Ising model on the Shastry–Sutherland lattice, with J₁, J₂ and h

The infinite Shastry–Sutherland lattice has sites (1,−2), (−2,−1), (2,1), (−1,2), repeated with periods (6,0) and (0,6), with metric R² = x² + y². Each site has a spin σ = ±1, and H = Σ J σᵢσⱼ − Σ h σᵢ, counting each pair once, with couplings labelled by symmetry class.

class | R² | example | pairs per site
1 | 8 | (4,−1) to (2,1) | 1/2
2 | 10 | (2,1) to (−1,2) | 2

Bound the ground-state energy per site, E₀, for (J₁, J₂, h) = (1, 1, 4), (4, 1, 1) and (2, −1, 1).

With spatial averages M = ⟨σ⟩ and C = ⟨σᵢσⱼ⟩, the energy per site is E = (1/2)J₁C₁ + 2J₂C₂ − hM. An inequality that holds in every state of a small cluster can be averaged over all the cluster's symmetry images. That makes it a linear constraint on these moments in any configuration, periodic or not. Below, a, b, c, … are the values on a cluster's sites, in order, and brackets give the classes of their pairs. Each step adds a constraint that the last optimum violates, and minimizes E again. The steps were picked from a wider search, with the final certificate known.

For (1, 1, 4), E = −4M + (1/2)C₁ + 2C₂. Term by term, E ≥ −13/2 at the moments (M, C₁, C₂) = (1, −1, −1).
On the pair a (2,1), b (−1,2) [in class 2], L₁ = ⟨(1−a)(1−b)⟩ = 1 − 2M + C₂ ≥ 0. It was −2 at the last optimum; now linear programming gives E ≥ −5/2 at (1, −1, 1).
On (4,−1), (2,1) [in class 1], L₂ = ⟨(1−a)(1−b)⟩ = 1 − 2M + C₁ ≥ 0. It was −2, but (0, −1, −1) still reaches −5/2.
On the triangle a (2,1), b (−1,2), c (1,4) [bc in class 1; ab, ac in 2], ⟨(a+b+c)²⟩ = 3 + 2C₁ + 4C₂ ≥ 1, as the sum is odd, so L₃ = 1 + C₁ + 2C₂ ≥ 0. It was −2; now E ≥ −13/6 at (1/3, −1/3, −1/3).
The certificate is E + 13/6 = (5/3)L₁ + (1/3)L₂ + (1/6)L₃, in which no term is negative. From above, a search of periodic cells suggests σ = −1 only where y ≡ 1, 5 mod 9 (12-site cell). Per cell 4 of 6 and 16 of 24 pairs are antiparallel, which matches the optimum, so E₀ = −13/6.
Relative to the ordering energy (a uniformly random configuration’s energy minus this one’s), 13/6, the gap went 200%, 15%, 15%, 0, and dropping one constraint reopens it to 154% (L₁), 15% (L₂) or 15% (L₃). For general couplings the multipliers are (2J₂ + h − J₁)/3 on L₁, (2J₁ − 4J₂ + h)/6 on L₂ and (J₁ + 4J₂ − h)/6 on L₃. Varying h alone, the proof holds for 2 ≤ h ≤ 5. Below 2 the structure is beaten by σ = −1 only where x ≡ 1 mod 2 (4-site cell), with moments (0, 1, −1). Above 5 it is beaten by σ = +1 everywhere, with moments (1, 1, 1).

For (4, 1, 1), E = −M + 2C₁ + 2C₂. With L₁ to L₃, E ≥ −2 at (0, −1, 0).
The certificate is E + 2 = (1/2)L₂ + L₃ + (1/2)(1 + C₁). Take σ = −1 only where y ≡ 1 mod 3 (4-site cell). Per cell 2 of 2 and 4 of 8 pairs are antiparallel, which matches the optimum, so E₀ = −2.
Relative to the ordering energy, 2, dropping one constraint reopens the gap to 25% (L₂) or 100% (L₃). For general couplings the multipliers are h/2 on L₂, J₂ on L₃ and (J₁ − 2J₂ − h)/2 on (1 + C₁). Varying h alone, the proof holds for 0 ≤ h ≤ 2. Above 2 the structure is beaten by σ = −1 only where y ≡ 1, 5 mod 9 (12-site cell), with moments (1/3, −1/3, −1/3).

For (2, −1, 1), E = −M + C₁ − 2C₂. With L₁ to L₃, E ≥ −3 at (0, −1, 1).
On the sites of L₃, (b+c−a)² ≥ 1 gives L₄ = 1 + C₁ − 2C₂ ≥ 0. It was −2; now E ≥ −2 at (1, 1, 1).
The certificate is E + 2 = (1/2)L₂ + (1/2)L₄ + (1 − C₂). Take σ = +1 everywhere. Per cell 0 of 2 and 0 of 8 pairs are antiparallel, which matches the optimum, so E₀ = −2.
Relative to the ordering energy, 2, the gap went 50%, 0, and dropping one constraint reopens it to 50% (L₄). Dropping just L₂ costs nothing. As C₁ = 1 + L₄ − 2(1 − C₂), and C₁ ≤ 1 always, any configuration within ε of E₀ has 1 − 2ε ≤ C₁ ≤ 1.

The searches whose results were kept took 0.2 s.